A Delsarte–Yudin test of a set of 6 × 3 product states as a ground state of −r on ℂP³

N = 18 pure states of a system with 4 levels act as classical particles. Unit vectors x and y have the distance r = √(1 − |⟨x,y⟩|²). The energy E sums −r over all 153 pairs, and E₀ is its minimum. The candidate is the products of one each of a qubit's 6 Pauli eigenstates and a qubit's 3 trine states.

Bounds are rounded outwards (lower ones down, upper ones up). Unlike other decimals, differences from a bound (also as percentages) use its printed value.

Squared overlaps multiply. Within the factors they are 1 (×1), 1/2 (×4), 0 (×1); 1 (×1), 1/4 (×2).

With t = |⟨x,y⟩|², a pair has f(t) = −(1 − t)^(1/2). The zonal polynomials of ℂP³ are P₁ = (4t − 1)/3, P₂ = (15t² − 10t + 1)/6, P₃ = (56t³ − 63t² + 18t − 1)/10, … Decimals are calculated from unrounded values, and then rounded.
t | partners n | f | P₁ | P₂ | P₃
0 | 3 | −1 | −1/3 | 1/6 | −1/10
1/8 | 8 | −0.9354143 | −1/6 | −1/384 | 3/80
1/4 | 2 | −0.8660254 | 0 | −3/32 | 7/160
1/2 | 4 | −0.7071068 | 1/3 | −1/24 | −3/40
So E/N = ½ Σ n f = −7.521896. The candidate's structure factors S_k = 1 + Σ n P_k are S₁ = 0, S₂ = 9/8, S₃ = 63/80, so it's a 1-design. Any configuration's S_k are sums of squares, and for h = Σ c_k P_k,
2E/N = 18c₀ − h(1) + Σ n (f − h) + Σ_(k≥1) c_k S_k.
A bound needs h ≤ f and c₁, c₂, … ≥ 0.

Interpolating f at its own 0, 1/8, 1/8, 1/4, 1/4, 1/2, 1/2 gives Newton coefficients −1, 0.5166852, 0.1426981, 0.08805767, 0.07008395, 0.08447327, 0.1142182, and h = −0.8572505 + 0.474918 P₁ + 0.1162271 P₂ + 0.04892601 P₃ + 0.02005569 P₄ + 0.006241785 P₅ + 0.001064972 P₆. It proves E₀/N ≥ −7.6204, and misses the candidate by (c₂S₂ + c₃S₃ + c₄S₄ + c₅S₅ + c₆S₆)/2 ≈ 0.099.

In an ideal 2-design, the 17 partners would have Σt = 7/2, Σt² = 4/5. Radau quadrature puts them at 0 and the root of 35t − 8, with weights 1.69, 15.31. The divided differences of f at 0, 8/35, 8/35 are
order 0: −1, −0.8783101, −0.8783101
order 1: 0.5323935, 0.569275
order 2: 0.1613569
Newton's products expand as
t = 1/4 + (3/4) P₁
t(t − 8/35) = 3/70 + (23/70) P₁ + (2/5) P₂
So h = −0.8599863 + 0.4523124 P₁ + 0.06454276 P₂. The slack f − h = t(t − 8/35)² f⁽³⁾(ξ)/6 is nonnegative, like every derivative of f. Hence E₀/N ≥ (18c₀ − h(1))/2 ≈ (18 × (−0.8599863) − (−0.343131))/2, and
−7.5684 ≤ E₀/N ≤ −7.5218.

These bounds differ by 0.0466, which is 20% of the 0.236 saved over random positions. Of the slack, 1.1% comes from t = 1/8, under 0.1% from t = 1/4, 20.7% from t = 1/2 and 78.2% from S₂. The candidate is not a ground state: numerical descent reaches a verified E/N ≤ −7.5677, which is below the candidate's E/N by 0.0458, or 98% of the gap. So −7.5684 ≤ E₀/N ≤ −7.5677.

Lower degrees give −7.575 (degree 1, contacts at 0.206).